Classical Heisenberg spins on the two-leg ladder, with J₁, J₁′, J₂ and J₃

The infinite two-leg ladder consists of the integer points (x, y) with y = 0 or 1, with metric R² = x² + y². Each site has a classical unit vector S in three dimensions, and H = Σ J Sᵢ·Sⱼ, counting each pair once, with couplings labelled by symmetry class.

class | R² | example | pairs per site
1 | 1 | (0,0) to (1,0) | 1
1′ | 1 | (0,0) to (0,1) | 1/2
2 | 2 | (0,0) to (1,1) | 1
3 | 4 | (0,0) to (2,0) | 1

Bound the ground-state energy per site, E₀, for (J₁, J₁′, J₂, J₃) = (12, −8, 6, 1), (−8, 1, 3, 1), (3, −2, −1, 1) and (5, 1, 2, 2).

Decimal bounds are rounded outwards (lower ones down, upper ones up). Gaps come from the printed bounds.

The Luttinger–Tisza method relaxes |S| = 1 on every site to ⟨|S|²⟩ = 1 on average. The energy is then a quadratic form in Fourier modes, so E₀ ≥ min λ(k), where λ is the lowest eigenvalue of Λ = ½ Σ J e^(ik·r), summed over the separations r from one sublattice to another. Here k·r = ux, and the sublattices are those of (0,0) and (0,1). The nonzero upper entries are
Λ₁₁ = Λ₂₂ = J₁ cos u + J₃ cos 2u
Λ₁₂ = (1/2)J₁′ + J₂ cos u

Symmetric points of the zone, with some exact eigenvalues, are:
k₁ = 0°: (2J₁ − J₁′ − 2J₂ + 2J₃)/2, (2J₁ + J₁′ + 2J₂ + 2J₃)/2
k₂ = 180°: (J₁′ + 2J₃ − 2J₁ − 2J₂)/2, (2J₂ + 2J₃ − 2J₁ − J₁′)/2

For (12, −8, 6, 1), in terms of each class's mean C = ⟨Sᵢ·Sⱼ⟩, the energy per site is E = 12C₁ − 4C₁′ + 6C₂ + C₃ ≥ −23. A squared sum of the spins a, b, c, … of a cluster is never negative, and averaging it over the cluster's symmetry images constrains these means. Brackets give the classes of its pairs. Elaborate squares can do better than simple ones, but are listed only where they match the best bound from λ.
On the right triangle a (0,0), b (2,0), c (1,1) [ac, bc in class 2; ab in 3], ⟨|a + b + 2c|²⟩ = 6 + 8C₂ + 2C₃, so L₁ = 3 + 4C₂ + C₃ ≥ 0. So E + 21 = L₁ + 12(1 + C₁) + 4(1 − C₁′) + 2(1 + C₂) ≥ 0.
In floating point, λ = 11, −21 at the symmetric points. The least found is −21, at k₂.
Collinear spins at azimuth k·r + φ on the site at r (one φ for each sublattice), with k = 180°, φ = (0°, 0°), all at polar angle 90° (as whenever none is given), have C = (−1, 1, −1, 1) and E = −21. So E₀ = −21. Relative to the size of the upper bound, the gaps were 9.5% (bonds) and 0 (squares). The lower bound used only ⟨|S|²⟩ = 1, so it holds for every mode. The uniform mode has eigenvalue 15, so at magnetization M, E ≥ −21 + 36M², and a field h ≥ 72, which adds −hM, saturates the spins.

For (−8, 1, 3, 1), E = −8C₁ + (1/2)C₁′ + 3C₂ + C₃ ≥ −25/2.
On the straight row a (0,0), b (1,0), c (2,0) [ab, bc in 1; ac in 3], ⟨|2b − a − c|²⟩ = 6 − 8C₁ + 2C₃, so L₂ = 3 − 4C₁ + C₃ ≥ 0. So E + 21/2 = (3/4)L₁ + (1/4)L₂ + 7(1 − C₁) + (1/2)(1 + C₁′) ≥ 0.
Here λ = −21/2, 13/2 at the symmetric points. The least found is −21/2, at k₁.
Collinear spins with k = 0°, φ = (0°, 180°) have C = (1, −1, −1, 1) and E = −21/2. So E₀ = −21/2. The gaps were 19% (bonds) and 0 (squares).

For (3, −2, −1, 1), E = 3C₁ − C₁′ − C₂ + C₃ ≥ −6.
On the sites of L₂, L₃ = ⟨|a + b + c|²⟩ = 3 + 4C₁ + 2C₃ ≥ 0.
On the square a (0,0), b (1,0), c (0,1), d (1,1) [ab, cd in 1; ac, bd in 1′; ad, bc in 2], ⟨|a + b − c − d|²⟩ = 4 + 4C₁ − 4C₁′ − 4C₂, so L₄ = 1 + C₁ − C₁′ − C₂ ≥ 0. So E + 5/2 = (1/2)L₃ + L₄ ≥ 0.
Here λ = 2, −2 at the symmetric points. The least found is −5/2, at k = 120°.
Coplanar spins with k = 120°, φ = (0°, 0°) have C = (−1/2, 1, −1/2, −1/2) and E = −5/2. So E₀ = −5/2. The gaps were 140% (bonds) and 0 (squares).

For (5, 1, 2, 2), E = 5C₁ + (1/2)C₁′ + 2C₂ + 2C₃ ≥ −19/2.
On the sites of L₂, ⟨|a + 2b + c|²⟩ = 6 + 8C₁ + 2C₃, so L₅ = 3 + 4C₁ + C₃ ≥ 0.
On a (−1,0), b (0,0), c (1,0), d (0,1) [ab, bc in 1; bd in 1′; ad, cd in 2; ac in 3], ⟨|a + b + c + d|²⟩ = 4 + 4C₁ + 2C₁′ + 4C₂ + 2C₃, so L₆ = 2 + 2C₁ + C₁′ + 2C₂ + C₃ ≥ 0. So E + 19/4 = (1/4)L₃ + (1/2)L₅ + L₆ + (1/2)(1 − C₁′) ≥ 0.
Here λ = 9/2, −9/2 at the symmetric points. The least found is −4.5625, at k = 151°. A grid of N steps along each reciprocal period misses at most B(2π/N)²/8, where B sums bounds on Λ's second derivatives in those phases. With B = 15, the grids N = 8, 64, 8192 (refined only where needed, in interval arithmetic) have the least λ = −9/2, −4.5623, −4.5625, and so prove E₀ ≥ −5.7, −4.581, −4.5626.
Coplanar spins with k = 151°, φ = (0°, 0°) have C = (−0.8746, 1, −0.8746, 0.5299) and E ≤ −4.5624. So −4.5626 ≤ E₀ ≤ −4.5624. The gaps were 108% (bonds), 4.1% (squares) and 0.0044% (Luttinger–Tisza, all from the grid and rounding).